Error bounds on the quadrupole moment Θ_xx of NHCHCHCHCHCHCHNH

C₆H₈N₂ is the planar all-trans zigzag NH–CH–CH–CH–CH–CH–CH–NH, numbered 1 to 8 in that order. Its chain bonds lie in the yz plane at ±30° to +y, with the even atoms towards +z, and all its angles are 120°, with the zigzag continued by the H on N1 and the H on N8. Its bonds, and their symmetric copies, are N1–C2 = 1.28, C2–C3 = 1.46, C3–C4 = 1.36, C4–C5 = 1.45, N–H = 1.01 and C–H = 1.09 Å. Ĥ is the Coulomb Hamiltonian of 8 π electrons (50 more are frozen) in 8 orbitals: π₁² π₂² π₃² π₄² of Hartree–Fock (RHF) in cc-pVDZ, and the 4 virtual π combinations closest to the STO-3G space. Its rounded integrals define a finite-basis problem, not the continuum one. Energies are in mEh, with totals counted from E(RHF) = −340.719 Eh. The Fock levels are π₁ −499 (15% each on C4 and C5), π₂ −472 (21% each on C2 and C7), π₃ −409 (19% each on N1 and N8), π₄ −308 (24% each on C3 and C6), π₅ 133 (18% each on C3 and C6), π₆ 245 (19% each on C2 and C7), π₇ 345 (21% each on C2 and C7) and π₈ 408 (21% each on C4 and C5). Percentages are uncertified weights of orbitals on atoms and, below, of vectors in excitations i → a of the RHF determinant (only the largest are listed).

ψ is the lowest of 900 ¹Ag states (in C₂h), and A is the quadrupole moment Θ_xx, ½Σq(3x² − r²) over all charges q, about the centre of nuclear charge (in ea₀²). Operators are projected on these states. Atomic orbitals are the valence STO-3G functions, projected on the active orbitals and Löwdin-orthogonalized. Enclose ⟨A⟩ in ψ from the means E, a and standard deviations σ, Δ of Ĥ, A in trial states φ: configuration interaction truncated by excitation rank. A sharp floor under the second level may be used. Bounds are rounded outwards. Widths are taken from the printed bounds; other table entries, intermediate steps and diagnostics use unrounded values.

As an exception, ratios quoted in the text come from the printed numbers. Bounds on sin θ and the margin after ± are rounded up, and the worst-case cos θ down.

The one-electron matrix of A has the rounded eigenvalues −0.7, 0.2, 4.6, 4.8, 16.2 (×2), 30.2 (×2), and the nuclei and frozen electrons add −107.4. Filling the unrounded ones from either end with 4 pairs gives A₋ = −90 ≤ A ≤ A₊ = 79. Shell by shell, RHF gives −107.445 (nuclei and frozen electrons) + 2×9.571 (π₁) + 2×18.554 (π₂) + 2×14.670 (π₃) + 2×9.230 (π₄) ≈ −3.40. The determinant's Δ² = 2×7.40² (π₃ → π₅) + 2×7.04² (π₄ → π₆) + 2×3.96² (π₂ → π₆) + 2×3.01² (π₃ → π₇) + 2×1.89² (π₁ → π₇) + 2×1.73² (π₁ → π₅) + … ≈ 16.6², and its σ² = 283² is 6.6% π₁ π₄ → π₅ π₈, 6.5% π₃ π₄ → π₅ π₆ and 6.3% π₂ π₃ → π₆ π₇. The second ¹Ag level (25% π₄² → π₅²), rounded down, is β = 165. A verified Cholesky factorization of Ĥ − β plus a rank-one term proves that only ψ lies below it (this step needs the whole matrix, and is not timed below).

Write ψ = φ cos θ + χ sin θ, with χ ⊥ φ. Any admixture of levels above β adds to the spread of φ's energy, so (Temple, Eckart) tan θ ≤ σ/(β − E), which for CISD is 115.5/(165 + 98.9): at worst, sin θ = 0.402 and cos θ = 0.9156. If B ⪰ 0 has mean b in φ, Cauchy–Schwarz gives ⟨B⟩ ≥ ⟨ψ|B|φ⟩²/b ≥ (b cos θ − Δ sin θ)²/b for a positive bracket (Weinhold). Here a = −4.3 and Δ = 13.75. For B = A + 90 the bracket is 85.7×0.9156 − 13.75×0.402 = 72.9, so ⟨A⟩ ≥ −90 + 72.9²/85.7 ≈ −28. For B = 79 − A the bracket is 83.3×0.9156 − 13.75×0.402 = 70.7, so ⟨A⟩ ≤ 79 − 70.7²/83.3 ≈ 19. Without Δ, the bound a ± (A₊ − A₋) sin θ = −4.3 ± 67.8 is 2.9 times as wide.

The same steps for each trial state, with the milliseconds taken to find it, give:
φ | dimension | ms | E | σ | a | Δ | sin θ ≤ | lower | upper
RHF | 1 | <0.1 | 0.0 | 283 | −3.4 | 16.6 | 0.864 | −81 | 71
CISD | 81 | 0.5 | −98.9 | 116 | −4.3 | 13.7 | 0.402 | −28 | 19
CISDT | 289 | 3 | −99.5 | 114 | −4.4 | 13.7 | 0.396 | −28 | 19
CISDTQ | 611 | 20 | −108.6 | 28.2 | −4.5 | 13.2 | 0.103 | −8.2 | −1.0
CISDTQ5 | 819 | 48 | −108.6 | 26.3 | −4.6 | 13.2 | 0.0956 | −7.9 | −1.3
CISDTQ56 | 891 | 62 | −108.9 | 3.48 | −4.56 | 13.1 | 0.0127 | −4.92 | −4.21

The RHF value, −3.397, is first excluded by CISDTQ56, and that proves that correlation in this space lowers ⟨A⟩ by 0.81 to 1.53 ea₀². ⟨A⟩ is negative, as CISDTQ is the first to prove. The width at CISDTQ56 is 61% of 1.16, the distance from RHF's −3.40 to the uncertified true −4.56.

Diagonalization (uncertified) gives E₀ = −108.95 and ⟨A⟩ = −4.565, and locates the slack. For some of the trial states, the table compares the bound on sin θ that an exact E₀ would allow with the true value, and then shows what the error χ is made of and how much it changes ⟨A⟩:
φ | E − E₀ | Eckart's √((E − E₀)/(β − E₀)) | true sin θ | χ | unsigned cosine of χ and (A − a)φ | linear term, sin 2θ ⟨χ, Aφ⟩ | ⟨A⟩ − a
CISD | 10 | 0.20 | 0.096 | 76% quadruples | 0.10 | −0.27 | −0.27
CISDT | 9.4 | 0.19 | 0.091 | 84% quadruples | 0.065 | −0.16 | −0.17
CISDTQ | 0.37 | 0.037 | 0.014 | 71% 6-fold excitations | 0.045 | −0.016 | −0.016
CISDTQ5 | 0.30 | 0.034 | 0.012 | 93% 6-fold excitations | 0.023 | −0.0074 | −0.0076
CISDTQ56 | 0.0040 | 0.0039 | 0.0012 | 64% 8-fold excitations | 0.0068 | −0.00021 | −0.00021

At CISDT, the bound on sin θ is 4.4 times the truth: it allows for an error only 274 above E₀, while the root-mean-square excitation is 1260. For CISDT, (A − a)φ is 87% singles and χ mainly quadruples, and taking the two as parallel overstates the linear term 15-fold.

With CISDTQ56's sin θ ≤ 0.0127, other observables are bounded too:
observable | range | RHF | a | Δ | lower | upper
π population of C4, the number of electrons in its atomic orbital, averaged over its C₂h images | [0, 2] | 0.965 | 0.976 | 0.373 | 0.966 | 0.986
occupation of π₅, the number of electrons in that orbital | [0, 2] | 0 | 0.123 | 0.409 | 0.113 | 0.135

Varying C4–C5, with new orbitals, CISDTQ56 gives:
C4–C5 | β − E | σ | sin θ ≤ | range | a | Δ | lower | upper
1.30 Å | 254 | 3.20 | 0.0127 | [−87, 77] | −4.07 | 12.9 | −4.42 | −3.73
1.45 Å | 274 | 3.48 | 0.0127 | [−90, 79] | −4.56 | 13.1 | −4.92 | −4.21
1.60 Å | 294 | 3.65 | 0.0125 | [−93, 81] | −5.04 | 13.4 | −5.39 | −4.68
1.70 Å | 307 | 3.72 | 0.0122 | [−95, 82] | −5.34 | 13.6 | −5.69 | −5.00